The π population of C3 in benzothiazole from energy bounds alone

Benzothiazole, C₇H₅NS, has the SMILES c1ccc2scnc2c1, whose order numbers its heavy atoms. It is held planar, with these (y, z) in Å: C1 (−0.69, −1.81), C2 (0.72, −1.85), C3 (1.47, −0.67), C4 (0.79, 0.55), S5 (1.40, 2.15), C6 (−0.22, 2.75), N7 (−1.17, 1.87), C8 (−0.62, 0.59), C9 (−1.37, −0.60). Hydrogens lie on the outer bisectors, with C–H = 1.09 Å. Ĥ is the Coulomb Hamiltonian of 10 π electrons (60 more are frozen) in 8 orbitals: π₁² π₂² π₃² π₄² π₅² of Hartree–Fock (RHF) in 6-31G, and the lowest 3 of the 4 virtual π combinations closest to the STO-3G space. Its rounded integrals define a finite-basis problem, not the continuum one. Energies are in mEh, with totals counted from E(RHF) = −719.768 Eh. The Fock levels are π₁ −587, π₂ −479 (20% on C2), π₃ −424 (41% on S5), π₄ −332, π₅ −322, π₆ 165 (31% on C6), π₇ 217 and π₈ 276 (28% on N7). Percentages are uncertified weights of orbitals on atoms and, below, of vectors in excitations i → a of the RHF determinant (only the largest are listed).

ψ is the lowest of 1176 ¹A′ states (in Cs), and A is the π population of C3, the number of electrons in its atomic orbital. Operators are projected on these states. Atomic orbitals are the valence STO-3G functions, projected on all valence π orbitals, inactive ones included, and Löwdin-orthogonalized. Enclose ⟨A⟩ in ψ from the concavity of the lowest energy of Ĥ + λA, using a sharp floor under the second level and these trial states, found anew at each λ in fixed orbitals: Ritz vectors in the Hartree–Fock determinant's Krylov spaces. Bounds are rounded outwards. Widths are taken from the printed bounds; other table entries, intermediate steps and diagnostics use unrounded values.

As exceptions, the worked example's bounds on ⟨A⟩, its δ, each λ* and ratios quoted in the text come from the printed numbers. The Ritz bound U is rounded up, and Temple's L down.

Shell by shell, RHF gives 2×0.0473 (π₁) + 2×0.1484 (π₂) + 2×0.0622 (π₃) + 2×0.0056 (π₄) + 2×0.2435 (π₅) ≈ 1.014. A's spectrum lies between A₋ = 0 and A₊ = 1.73. With ψ as a trial state, the lowest ¹A′ level of Ĥ + λ(A − 1.01) obeys E₀(λ) ≤ E₀(0) + λ(⟨A⟩ − 1.01). So ⟨A⟩ is enclosed by a Ritz bound U ≥ E₀(0) and Temple's L = E − σ²/(β − E) ≤ E₀(±λ), where E and σ are a trial state's mean energy and spread. β is the second level (at λ = 0, 26% π₄ → π₆) rounded down, and is proved by an untimed Cholesky factorization after lifting the lowest state. λ is in mEh.

Krylov 4 (4 functions) has U = −69.59. At λ = 50, L = −71.090 − 23.807²/(187 + 71.090) ≈ −73.29, so ⟨A⟩ ≥ 1.01 + (−73.29 + 69.59)/50 ≈ 0.93. At λ = −50, L = −71.286 − 23.362²/(189 + 71.286) ≈ −73.39, so ⟨A⟩ ≤ 1.01 + (−69.59 + 73.39)/50 ≈ 1.09.
λ | E | σ | β | L | ⟨A⟩
−200 | −94.66 | 33.2 | 162 | −98.95 | ≤ 1.16
−100 | −76.09 | 25.5 | 184 | −78.60 | ≤ 1.11
−50 | −71.29 | 23.4 | 189 | −73.39 | ≤ 1.09
−20 | −69.90 | 22.8 | 190 | −71.90 | ≤ 1.13
−10 | −69.68 | 22.8 | 190 | −71.69 | ≤ 1.22
0 | −69.60 | 22.8 | 190 | −71.61 | –
10 | −69.64 | 22.9 | 190 | −71.66 | ≥ 0.80
20 | −69.81 | 23.0 | 189 | −71.86 | ≥ 0.89
50 | −71.09 | 23.8 | 187 | −73.29 | ≥ 0.93
100 | −75.80 | 26.0 | 179 | −78.46 | ≥ 0.92
200 | −94.88 | 32.7 | 151 | −99.24 | ≥ 0.86

Summed over excited states, the uncertified curvature −E₀″(0) is χ = 2×0.217²/384 (46% π₅ → π₇) + 2×0.199²/417 (22% π₃ → π₇) + 2×0.224²/457 (29% π₃ → π₇) + 2×0.149²/469 (14% π₃ → π₈) + … ≈ 0.00130. If the uncertainty δ = U − L(0) = 2.02 and χ stayed constant, ±λ would give a width of 2δ/λ + χλ, which is least, 0.14, at λ* = √(4.04/0.00130) ≈ 56. Of the actual 0.16, rounding aside, about 45% comes from the errors of L, 44% from curvature and the rest from the error of U.

For each trial space, trying round λ in a range set by λ*, the excitation gap and A's spread, and with the width in units of 0.00226, the distance from RHF's 1.01427 to the uncertified true 1.01201:
trial | dimension | ms each | δ | λ* | best λ tried | lower | upper | width
RHF | 1 | <0.1 | 300 | 680 | ±200 | A₋ | A₊ | 770
Krylov 2 | 2 | 3 | 36 | 240 | ±200 | 0.58 | 1.41 | 370
Krylov 4 | 4 | 5 | 2.0 | 56 | ±50 | 0.93 | 1.09 | 71
Krylov 6 | 6 | 8 | 0.13 | 14 | ±10 | 0.992 | 1.032 | 18
Krylov 8 | 8 | 11 | 0.016 | 5.0 | ±5 | 1.005 | 1.019 | 6.2
Krylov 12 | 12 | 15 | 0.00022 | 0.58 | ±0.5 | 1.0112 | 1.0128 | 0.71

From Krylov 4 to Krylov 12, δ shrinks 9100-fold and the width 100-fold. The RHF value, 1.01427, is first excluded by Krylov 12, and that proves that correlation in this space lowers ⟨A⟩ by 0.0014 to 0.0031. Of the uncertified shift, −0.00226, changes of occupation (chiefly π₄ −0.052, π₅ −0.058, π₆ +0.076, π₇ +0.054 and π₈ +0.054) supply −0.00049. The other −0.00177 is off-diagonal, A_pq times the density matrix, with its largest terms from π₂–π₅ (2×0.190×0.0116 ≈ 0.0044), π₅–π₆ (2×0.127×0.0158 ≈ 0.0040) and π₁–π₅ (2×0.107×(−0.0148) ≈ −0.0032).